The Lipkin–Meshkov–Glick model with 14 fermions: bounds from sums of squares

14 fermions occupy two 14-fold levels a distance 15 apart, in the multiplet of largest quasi-spin. They have the pair-scattering term −(S₊² + S₋²)/2, an exchange term −(S_x² + S_y²) and a one-body mixing −0.8 S_x. On the 15 states of S = 7, with [S_x, S_y] = iS_z,
H = −2 S_x² − 0.8 S_x + 15 S_z.
Bound the lowest eigenvalue E.

Bounds are rounded outwards (lower ones down, upper ones up). Gaps and percentages come from the printed numbers, unless stated otherwise.

A coherent state along the unit vector n has ⟨S_x²⟩ = 45.5 n_x² + 3.5, so ⟨H⟩ = −91 n_x² − 5.6 n_x + 105 n_z − 7. At n = (√0.690864, 0, −0.556), E ≤ −132.903. At the unrounded minimum the curvatures of ⟨H⟩/S are 18.916 and 26.963, so harmonic fluctuations would lower its −132.9033 by (√26.963 − √18.916)²/4, to −133.0811 (uncertified). With m the projection on the unrounded best n, the states m = 6 and 5 lie 22.9 and 43.7 above m = 7, and |⟨7|H|5⟩| ≈ 2.95. Mixing m ≥ 5 gives E ≤ −133.1060, m ≥ 3 gives E ≤ −133.1247 and m ≥ −1 gives E ≤ −133.1279.

Berezin–Lieb. H is an integral over coherent-state projectors, which resolve the identity, of a function found by S_x → 8 n_x and S_x² → 8·8.5 n_x² − 4. So E is at least that function's minimum on the sphere. The function is −136 n_x² − 6.4 n_x + 120 n_z + 8. Adding 139.536 (n² − 1) and completing squares, E ≥ 8 − 139.536 − 3.2²/3.536 − 60²/139.536 ≥ −160.232.

Real squares. Adding 2.06 times the Casimir S_x² + S_y² + S_z² = 56 gives H + 115.36 = 0.06 S_x² + 2.06 S_y² + 2.06 S_z² − 0.8 S_x + 15 S_z. Completing each square, E ≥ −115.36 − 0.4²/0.06 − 7.5²/2.06 ≥ −145.333. Equality would need the sharp values S_x ≈ 6.67, S_y = 0 and S_z ≈ −3.64, against ΔS_y ΔS_z ≥ |⟨S_x⟩|/2 ≈ 3.335.

Complex squares are positive too, and bring in the commutators:
A = 0.003 S_x − 0.07 iS_y, A†A = 0.000009 S_x² + 0.0049 S_y² + 0.00021 S_z,
B = 2.003 S_z − 0.8 iS_y + 7.465, B†B = 0.64 S_y² + 4.012009 S_z² − 1.6024 S_x + 29.90479 S_z + 55.726225.
With 2.003 times the Casimir,
H + 112.168 = 0.003 S_x² + 2.003 S_y² + 2.003 S_z² − 0.8 S_x + 15 S_z = A†A/0.003 + B†B/2.003 + r S_y² − 7.465²/2.003,
where r = 2.003 − 0.07²/0.003 − 0.8²/2.003 ≈ 0.050 > 0. So E ≥ −112.168 − 7.465²/2.003 ≥ −139.990.

Diagonalization gives E ≤ −133.128210, which is about 0.225 below the best coherent state's −132.9033. Gaps are shares of that 0.225. The ground state's unrounded moments give ⟨A†A/0.003⟩ ≈ 4.4, ⟨B†B/2.003⟩ ≈ 2.3 and ⟨r S_y²⟩ ≈ 0.14. The harmonic estimate is too high by 21%. The best sums of squares of polynomials of degree d in the spin give these bounds, beside the (uncertified) moments of their dual solutions. Each row has its own certificate, which isn't printed, so d = 1 can beat the rounded squares above.
d | operators | E ≥ | gap | ⟨S_x²⟩ | ⟨S_y²⟩ | ⟨S_z²⟩ | ⟨S_x⟩ | ⟨S_z⟩ | time
1 | 4 | −139.985075 | 3047% | 42.03 | 0.08 | 13.89 | 0.07 | −3.73 | 20 ms
2 | 9 | −133.133755 | 2.5% | 34.53 | 2.81 | 18.66 | 5.74 | −3.96 | 60 ms
3 | 16 | −133.128213 | 0.0013% | 34.54 | 2.83 | 18.63 | 5.75 | −3.96 | 0.2 s
exact | – | −133.128211 | – | 34.54 | 2.83 | 18.63 | 5.75 | −3.96 | –

For other spins, with the linear terms multiplied by S/7, the energy, that scale and each method's gap are below. The row S = 7 uses the figures above, and the others unrounded ones.
S | E ≤ | scale | Berezin–Lieb | real squares | d = 1 | d = 2
7/2 | −34.065 | 0.256 | 5643% | 2296% | 1693% | 1.0%
7 | −133.128 | 0.225 | 12046% | 5424% | 3047% | 2.5%
14 | −527.783 | 0.351 | 14885% | 7036% | 1327% | 0.25%
28 | −2102.433 | 0.628 | 16291% | 7896% | 0.075% | ≤0.01%